Which of P, Q, G, T1 and T2 are needed: 12 electrons in 8 orbitals of trioxidane with its O2–O3 bond stretched to 1.60 Å

Trioxidane (H₂O₃, SMILES OOO, with its heavy atoms numbered from the left), with its O2–O3 bond stretched from 1.39 to 1.60 Å. Bond lengths in Å: O3–H5 0.97. We keep 12 electrons in 8 atom-centred combinations of RHF/6-31G orbitals, and freeze the other 14. They are 1 = sp(O3→H5), 2 = s(H5), 3 = sp(O3), 4 = p(O2), 5 = p(O1), 6 = p(O3), 7 = sp(O2→O3), 8 = p(O3→O2).

H = Σ h_pq E_pq + ½ Σ (pq|rs)(E_pq E_rs − δ_qr E_ps), where E_pq = a_p†a_q + b_p†b_q, and a and b annihilate up and down electrons. Our bounds are for this finite model, defined by these rounded integrals, with h_pq = h_qp, (pq|rs) = (qp|rs) = (rs|pq) and all others zero. Repulsion integrals under 8 were replaced by their mean field. All energies are in millihartree.
h11 = −6628, h22 = −4112, h33 = −6320, h44 = −4937, h55 = −3847, h66 = −6067, h77 = −5357, h88 = −6381, h12 = −401, h13 = −299, h14 = −31, h15 = 2, h16 = 2, h17 = −61, h18 = −134, h23 = −246, h24 = −2, h25 = −5, h27 = −24, h28 = −114, h34 = 37, h35 = 1, h36 = −24, h37 = −93, h38 = −325, h45 = −3, h46 = 2, h47 = −9, h48 = 1, h56 = −17, h57 = −69, h58 = 2, h67 = −4, h68 = −18, h78 = −196
(11|11) = 1061, (11|22) = 542, (11|33) = 710, (11|44) = 306, (11|55) = 211, (11|66) = 784, (11|77) = 353, (11|88) = 810, (22|22) = 787, (22|33) = 376, (22|44) = 240, (22|55) = 182, (22|66) = 421, (22|77) = 258, (22|88) = 422, (33|33) = 902, (33|44) = 295, (33|55) = 205, (33|66) = 739, (33|77) = 337, (33|88) = 751, (44|44) = 818, (44|55) = 338, (44|66) = 304, (44|77) = 758, (44|88) = 349, (55|55) = 799, (55|66) = 216, (55|77) = 342, (55|88) = 226, (66|66) = 784, (66|77) = 349, (66|88) = 735, (77|77) = 895, (77|88) = 418, (88|88) = 867
(12|12) = 18, (13|13) = 47, (16|16) = 80, (18|18) = 82, (23|23) = 14, (36|36) = 115, (38|38) = 106, (47|47) = 52, (68|68) = 47, (78|78) = 10
(11|13) = 64, (11|14) = −14, (11|18) = 8, (11|28) = 10, (11|37) = 10, (11|38) = −12, (11|78) = −12, (22|12) = 44, (22|13) = 33, (22|23) = −55, (22|28) = −14, (22|38) = −19, (22|47) = 9, (33|12) = −29, (33|13) = −33, (33|18) = −49, (33|23) = 49, (33|28) = 19, (33|37) = 15, (33|78) = −12, (44|18) = 23, (44|27) = −8, (44|28) = 16, (44|37) = −23, (44|38) = 42, (44|57) = −8, (44|78) = −9, (55|18) = 10, (55|36) = 12, (55|38) = 17, (55|68) = 8, (66|12) = −13, (66|13) = 30, (66|23) = 23, (66|28) = 15, (66|37) = 10, (66|38) = 18, (77|18) = 32, (77|23) = 9, (77|27) = −11, (77|28) = 19, (77|37) = −26, (77|38) = 56, (77|57) = −13, (88|12) = −17, (88|13) = 18, (88|18) = 22, (88|23) = 26, (88|28) = 21, (88|37) = 9, (88|38) = 54
(13|18) = −8, (13|23) = −14, (13|38) = −33, (16|36) = 54, (16|68) = 15, (18|38) = 41, (23|38) = 9, (26|36) = 10, (28|38) = 11, (36|68) = 23, (38|78) = 10

We want the energy E of the lowest singlet to within 2. In which order should the standard conditions be added, and which make others redundant? The variational 2-RDM (two-electron reduced density matrix) lower bound, or bootstrap, is a semidefinite program. Its unknowns are the one- and two-body moments (expectation values), and it minimizes ⟨H⟩ under conditions that the true state meets. The moments that it finds, the minimizer, need not be those of any state. They can be taken real, and averaged over spin rotations. They obey the sum rules ⟨N⟩ = 12, ⟨E_pq N⟩ = 12⟨E_pq⟩ and ⟨S²⟩ = 0, with ⟨b_p†a_q S₊⟩ = 0 since S₊ = Σ a_p†b_p annihilates a singlet. The usual conditions are ⟨O†O⟩ ≥ 0 for every O that removes two electrons (the P condition), adds two (Q) or moves one (G), and each splits into a singlet and a triplet block by the spin of O. We start with P alone. We leave aside doublet T2, which is by far the largest block. At each step we try several further conditions, and keep the cheapest that meets the target, or else the cheapest that gains at least nine tenths as much as the best.

For orbital 1, say, α1 = a1†a1, β1 = b1†b1, α1′ = 1 − α1, n1 = E11, m1 = 2 − n1, q1 = n1 − 1, S1 is its spin, and z1 and s1 project on zero and single occupation. A configuration lists the number of electrons in each orbital. The upper bound comes from a trial state, here the lowest singlet eigenvector, at −37986.103. Its main configurations, with their weights rounded down, are 11222211 34.6%, 20222211 27.6%, 20222220 7.2%, 11222202 7.0%, 11222220 6.7%, 02222211 4.4%. Numbers are computed in floating point unless they are called proved. Proved bounds are rounded outwards. Unproved energies and gains can be off by 1 in their last digit, as we round them so that they add up. Working uses the printed numbers, an expectation value given without working uses the unrounded moments, and a 0 may be a small number rounded.

Step 1. P alone gives −51618.067, which leaves a gap of 13631.964. We show a few of the moments, rounded, in units of 10⁻³. We mostly pick ones that differ a lot from the trial state's, or that a test below depends on.
moment | meaning | trial state | minimizer
m3 | holes in sp(O3) | 10 | −77
s7 | sp(O2→O3) singly occupied | 692 | 4781
q1m3 | excess electrons in sp(O3→H5) times holes in sp(O3) | 5 | 6724
q1q7 | excess electrons in sp(O3→H5) times excess electrons in sp(O2→O3) | 42 | 21218
E13 | an electron from sp(O3) to sp(O3→H5) | 18 | 2623
E83 | an electron from sp(O3) to p(O3→O2) | 45 | −715
E13q7 | an electron from sp(O3) to sp(O3→H5), times excess electrons in sp(O2→O3) | −3 | 20368
Against the trial state, the minimizer changes the terms of H that move no electrons by −10844.41. Among the others, it saves most on moving an electron from sp(O3) to sp(O3→H5) (−1560.68).

To find the numbered tests, we scan thousands of simple inequalities at the minimizer, and pick a few that it breaks, favouring short ones with a large estimated gain.

(1) This tests the amplitude for moving an electron from sp(O3) to sp(O3→H5) with the G operators u = b1†a7 and v = b3†a7.
⟨u†u⟩ = ⟨β1′α7⟩ = ⟨¼ − ¼ q1 + ¼ q7 − ¼ q1q7 + ⅓ S1·S7⟩ = 250 − ¼(2326) + ¼(3813) − ¼(21218) + ⅓(−1917) ≈ −5322, which is already impossible
⟨v†v⟩ = ⟨β3′α7⟩ = ⟨¼ m3 + ¼ m3q7 + ⅓ S3·S7⟩ = ¼(−77) + ¼(−8939) + ⅓(−1299) = −2687, which is already impossible
⟨u†v⟩ = ⟨−b1†b3α7⟩ = ⟨−⅓ E13 − ⅓ E13q7 − ⅙ E73E17⟩ = −⅓(2623) − ⅓(20368) − ⅙(−8339) ≈ −6274
For O = u + v, ⟨O†O⟩ = −5322 + (−2687) + 2(−6274) = −20557, which is impossible. The trial state gives 154.

(2) This tests the spins and occupations of sp(O3→H5) and sp(O3) with the Q operators u = a1†b3† and v = b1†a3†.
⟨u†u⟩ = ⟨α1′β3′⟩ = ⟨¼ m3 − ¼ q1m3 − ⅓ S1·S3⟩ = ¼(−77) − ¼(6724) − ⅓(−1) ≈ −1700, which is already impossible
⟨v†v⟩ = ⟨β1′α3′⟩ = ⟨¼ m3 − ¼ q1m3 − ⅓ S1·S3⟩ = ¼(−77) − ¼(6724) − ⅓(−1) ≈ −1700, which is already impossible
⟨u†v⟩ = ⟨−a1†b3†b1a3⟩ = ⟨⅔ S1·S3⟩ = ⅔(−1) ≈ −0.7
For O = u + v, ⟨O†O⟩ = −1700 + (−1700) + 2(−0.7) ≈ −3401, which is impossible. The trial state gives 2.4.

Erdahl's T1 condition is ⟨O†O + OO†⟩ ≥ 0 for any sum O of products of three annihilators. The three-body terms cancel. T2 is like T1, but for products of a creator followed by two annihilators. Doublet or quartet limits O to that spin.
A condition's cost is its number of Lagrange multipliers: one for an equation or inequality, and r(r + 1)/2 for each spin block with r rows, which makes 6304 for P, Q and G. Its least eigenvalue is that of its matrix at the current minimizer, in the moments' units, with a row for each distinct product of operators. Its gain is the rise in the bound when we add it and solve again.
condition | cost | least eigenvalue | gain
singlet Q | 666 | −4900 | 8911.811
triplet Q | 406 | −2000 | 8501.579
singlet G | 2080 | −29497 | 13558.364
triplet G | 2080 | −14749 | 10551.046
doublet T1 | 14196 | −4950 | 10148.645
quartet T1 | 1596 | −2000 | 6219.473
quartet T2 | 25200 | −14751 | 13327.489
We keep singlet G, and the gap falls to 73.600.

Step 2.
moment | meaning | trial state | minimizer
m6 | holes in p(O3) | 1 | 157
q7 | excess electrons in sp(O2→O3) | 50 | 178
q8 | excess electrons in p(O3→O2) | −5 | 137
S4·S6 | spin correlation of p(O2) and p(O3) | 0 | −165
E83² | a pair from sp(O3) to p(O3→O2) | −25 | −164

(3) This tests the amplitude for moving a pair from sp(O3) to p(O3→O2) with the T2 operators u = a3†a7a8 and v = b8†b3a7, writing (u,v) for ⟨u†v + vu†⟩.
(u,u) = ⟨α3′α7α8 + α3α7′α8′⟩ = ⟨¼ − ¼ q7 − ¼ q8 + ¼ m3q7 + ¼ m3q8 + ¼ q7q8 − ⅓ S3·S7 − ⅓ S3·S8 + ⅓ S7·S8⟩ = 250 − ¼(178) − ¼(137) + ¼(28) + ¼(38) + ¼(−120) − ⅓(−1) − ⅓(−7) + ⅓(−573) ≈ −31, which is already impossible
(v,v) = ⟨β3α7β8′ + β3′α7′β8⟩ = ⟨¼ + ¼ q7 − ¼ q8 − ¼ m3q7 + ¼ m3q8 − ¼ q7q8 − ⅓ S3·S7 − ⅓ S3·S8 + ⅓ S7·S8⟩ = 250 + ¼(178) − ¼(137) − ¼(28) + ¼(38) − ¼(−120) − ⅓(−1) − ⅓(−7) + ⅓(−573) ≈ 104
(u,v) = ⟨−a8†b8†b3a3⟩ = ⟨−½ E83²⟩ = −½(−164) = 82
For O = 3u − v, (O,O) = 9(−31) + 104 − 6(82) = −667, which is impossible. The trial state gives 156.

(4) This tests the amplitude for moving an electron from sp(O2→O3) to p(O3→O2) with the Q operators u = a7†b7† and v = a7†b8†.
⟨u†u⟩ = ⟨α7′β7′⟩ = ⟨½ − ½ q7 − ½ s7⟩ = 500 − ½(178) − ½(740) = 41
⟨v†v⟩ = ⟨α7′β8′⟩ = ⟨¼ − ¼ q7 − ¼ q8 + ¼ q7q8 − ⅓ S7·S8⟩ = 250 − ¼(178) − ¼(137) + ¼(−120) − ⅓(−573) ≈ 332
⟨u†v⟩ = ⟨−b8†b7 + b8†b7α7⟩ = ⟨−½ E87m7⟩ = −½(350) = −175
For O = 2u + v, ⟨O†O⟩ = 4(41) + 332 + 4(−175) = −204, which is impossible. The trial state gives 26.1.

condition | cost | least eigenvalue | gain
singlet Q | 666 | −285 | 61.881
triplet Q | 406 | −57 | 26.757
triplet G | 2080 | −224 | 30.839
doublet T1 | 14196 | −274 | 39.422
quartet T1 | 1596 | −38 | 5.590
quartet T2 | 25200 | −255 | 69.894
The last addition has cut the gain of quartet T1 from 6219.473 to 5.590. We keep quartet T2, and the gap falls to 3.706.

Step 3. The unit is now 10⁻⁴.
moment | meaning | trial state | minimizer
m4 | holes in p(O2) | 31 | 127
q8 | excess electrons in p(O3→O2) | −52 | 65
z4 | p(O2) empty | 5 | −22
z5 | p(O1) empty | 1 | −39
E83² | a pair from sp(O3) to p(O3→O2) | −247 | −358

T2′ extends T2 by letting each of its two squares add its own single annihilators, on any of the same orbitals, to O.
(5) This tests the amplitude for moving a pair from p(O2) to sp(O2→O3) with the T2′ operators u = b6†a4b4, v = b6†a7b7 and w = α4′a6.
(u,u) = ⟨α4β4β6′ + α4′β4′β6⟩ = ⟨½ m6 + z4 − ½ m4m6⟩ = ½(79) + (−22) − ½(26) = 4.5
(v,v) = ⟨β6′α7β7 + β6α7′β7′⟩ = ⟨½ − ½ q7 − ½ s7 + ½ m6q7⟩ = 5000 − ½(648) − ½(6888) + ½(39) = 1251.5
(w,w) = ⟨α4′α6 + α4′α6′⟩ = ⟨½ m4⟩ = ½(127) = 63.5
(u,v) = ⟨a7†b7†b4a4⟩ = ⟨½ E74²⟩ = ½(−318) = −159
(u,w) = ⟨−a6†b6†b4a4⟩ = ⟨−½ E64²⟩ = −½(17) = −8.5
(v,w) = 0
For O = 8u + v + w, (O,O) = 64(4.5) + 1251.5 + 63.5 + 16(−159) + 16(−8.5) + 2(0) = −1077, which is impossible. The trial state gives 710.

(6) This tests a diagonal element of Q on p(O1), with u = a5†b5†.
⟨u†u⟩ = ⟨α5′β5′⟩ = ⟨z5⟩ = −39, which is impossible. The trial state gives 0.9.

condition | cost | least eigenvalue | gain
singlet Q | 666 | −63 | 2.719
triplet Q | 406 | −11 | 0.548
triplet G | 2080 | −14 | 0.426
doublet T1 | 14196 | −22 | 0.321
quartet T1 | 1596 | −9.1 | 0.043
We keep singlet Q, and the gap falls to 0.987.

That meets the target. Have later blocks made earlier ones redundant? We try without each, as long as one of P, Q and G stays whole to keep the moments bounded.
without | cost saved | gap
singlet G | 2080 | 10.926
quartet T2 | 25200 | 11.719
singlet Q | 666 | 3.706
The target needs each of these.

We are left with singlet P, triplet P, singlet G, quartet T2 and singlet Q, which cost 29018 and leave 0.987. For comparison, P, Q and G leave 3.135, and all nine blocks leave 0.609. Adding all of T2′ to those, at a cost of 164856, would leave 0.066.

For the conditions that we kept, the Lagrange multipliers write H as a constant plus terms with nonnegative expectation values (a sum-of-squares certificate, too long to print). Rounding them and the trial state, checking in exact arithmetic and rounding the result outwards proves −37987.091 ≤ E ≤ −37986.102.
Evaluating the certificate in the trial state shows where the remaining gap is, rounded so as to add up: 0.039 in singlet P, 0.411 in singlet G, 0.428 in quartet T2 and 0.109 in singlet Q. The other condition has under 0.001.